Quantum Max Cut on a graph with 7 vertices and 13 edges

On 7 qubits, hᵢⱼ = (1 − SWAPᵢⱼ)/2 projects on a singlet. Bound the top eigenvalue λ of Σ hᵢⱼ over the 13 edges 1–2, 1–3, 1–7, 2–3, 2–6, 2–7, 3–4, 3–5, 4–5, 4–6, 5–6, 5–7, 6–7.

Bounds are rounded outwards (lower ones down, upper ones up). Percentages come from the printed bounds, and the share of λ that the matching achieves is rounded down.

Any state's score bounds λ from below. A maximum cut, {1,2,4,5} | {3,6,7}, misses 1–2, 4–5, 6–7, and scores 10/2 as a product state. Singlets on the matching 1–7, 3–5, 4–6 leave 1/4 on the other edges, and score 3 + 10/4 = 5.5.

From above, a star of d edges has Σh ≤ (d+1)/2, so the positive parts of 2⟨h⟩ − 1 form a fractional matching. Its dual, yᵢ + yⱼ ≥ 1 with y = 1/2 on every vertex, gives λ ≤ (13 + 3.5)/2 = 8.25.

Squares of Hermitian operators are nonnegative, and expand by h² = h and {hᵢⱼ, hᵢₖ} = (hᵢⱼ + hᵢₖ − hⱼₖ)/2. Images are under (1 4)(2 5)(6 7).
  (7 − 3(h₁₃ + h₂₃ + h₃₄ + h₃₅))² = 49 − 19.5(h₁₃ + h₂₃ + h₃₄ + h₃₅) − 4.5(h₁₂ + h₁₄ + h₁₅ + h₂₄ + h₂₅ + h₄₅), weight 1
  (4 − 2(h₁₇ + h₂₇ + h₅₇) − h₆₇)² = 16 − 7(h₁₇ + h₂₇ + h₅₇) − 4h₆₇ − 2(h₁₂ + h₁₅ + h₂₅) − (h₁₆ + h₂₆ + h₅₆), weight 3, 2 images
  (9 − 5h₁₇ − 4(h₂₇ + h₅₇) − 2h₆₇)² = 81 − 40h₁₇ − 34(h₂₇ + h₅₇) − 19h₆₇ − 10(h₁₂ + h₁₅) − 5h₁₆ − 8h₂₅ − 4(h₂₆ + h₅₆), weight 1, 2 images
  (3 − 2(h₁₂ + h₁₃ + h₂₃))² = 9 − 6(h₁₂ + h₁₃ + h₂₃), weight 7, 2 images
The weighted sum is ≥ 0, with constant 49 + 2×3×16 + 2×81 + 2×7×9 = 433. Dropping non-edges, each coefficient of −h should reach 62:
  1–2, 4–5: 4.5 + 3×2 + 10 + 7×6 = 62.5
  1–3, 3–4: 19.5 + 7×6 = 61.5, short by 0.5 each
  1–7, 4–6: 3×7 + 40 = 61, short by 1 each
  2–3, 3–5: 19.5 + 7×6 = 61.5, short by 0.5 each
  2–6, 5–7: 3×1 + 3×7 + 4 + 34 = 62
  2–7, 5–6: 3×7 + 3×1 + 34 + 4 = 62
  6–7: 2×3×4 + 2×19 = 62
Since h ≤ 1, λ ≤ (433 + 4)/62 < 7.0484.

Diagonalization certifies 6.56949 ≤ λ ≤ 6.56950. Measured from the lower end, the stars are 26% off and these squares 7.3%. At level k of a hierarchy, a semidefinite program finds the best sum of squares of degree-k polynomials in Paulis or swaps:
  Pauli level 1 (12 moments): λ ≤ 8.6197, 31% off
  swap level 1 (69 moments): λ ≤ 6.6708, 1.5% off
  Pauli level 2 (69 moments): λ ≤ 6.6233, 0.82% off
  swap level 2 (125 moments, 0.8 s): λ ≤ 6.56950, <0.001% off

Uncertified ⟨h⟩ at swap level 1 (in brackets, the top eigenstate), for one edge of each symmetry class: 0.28 (0.08) on 1–2, 0.52 (0.58) on 1–3, 0.69 (0.75) on 1–7, 0.60 (0.62) on 2–3, 0.73 (0.68) on 2–6, 0.39 (0.49) on 2–7, 0.24 (0.18) on 6–7. The relaxation puts 7.681 on the 21 pairs within {1…7}, where a total spin ≥ 1/2 allows (7 − 1)(7 + 3)/8 = 7.5. That constraint alone gives 6.6091, closing 61% of the gap.

Total spin 7/2 scores 0. For each lower total spin S, the top eigenvalue, and its bound from swap level 1 with ⟨hS²⟩ = S(S+1)⟨h⟩ imposed:
  S = 5/2, irrep [6,1], dimension 7 − 1 = 6: x/2 ≈ 3.123, where x³ − 14x² + 63x − 91 = 0; bound 3.124
  S = 3/2, irrep [5,2], dimension 21 − 7 = 14: 5.285; bound 5.345
  S = 1/2, irrep [4,3], dimension 35 − 21 = 14: 6.569; bound 6.604
Only S = 1/2 has a bound reaching λ.

By the printed squares alone, the matching achieves 5.5/7.0484 ≥ 78.0% of λ.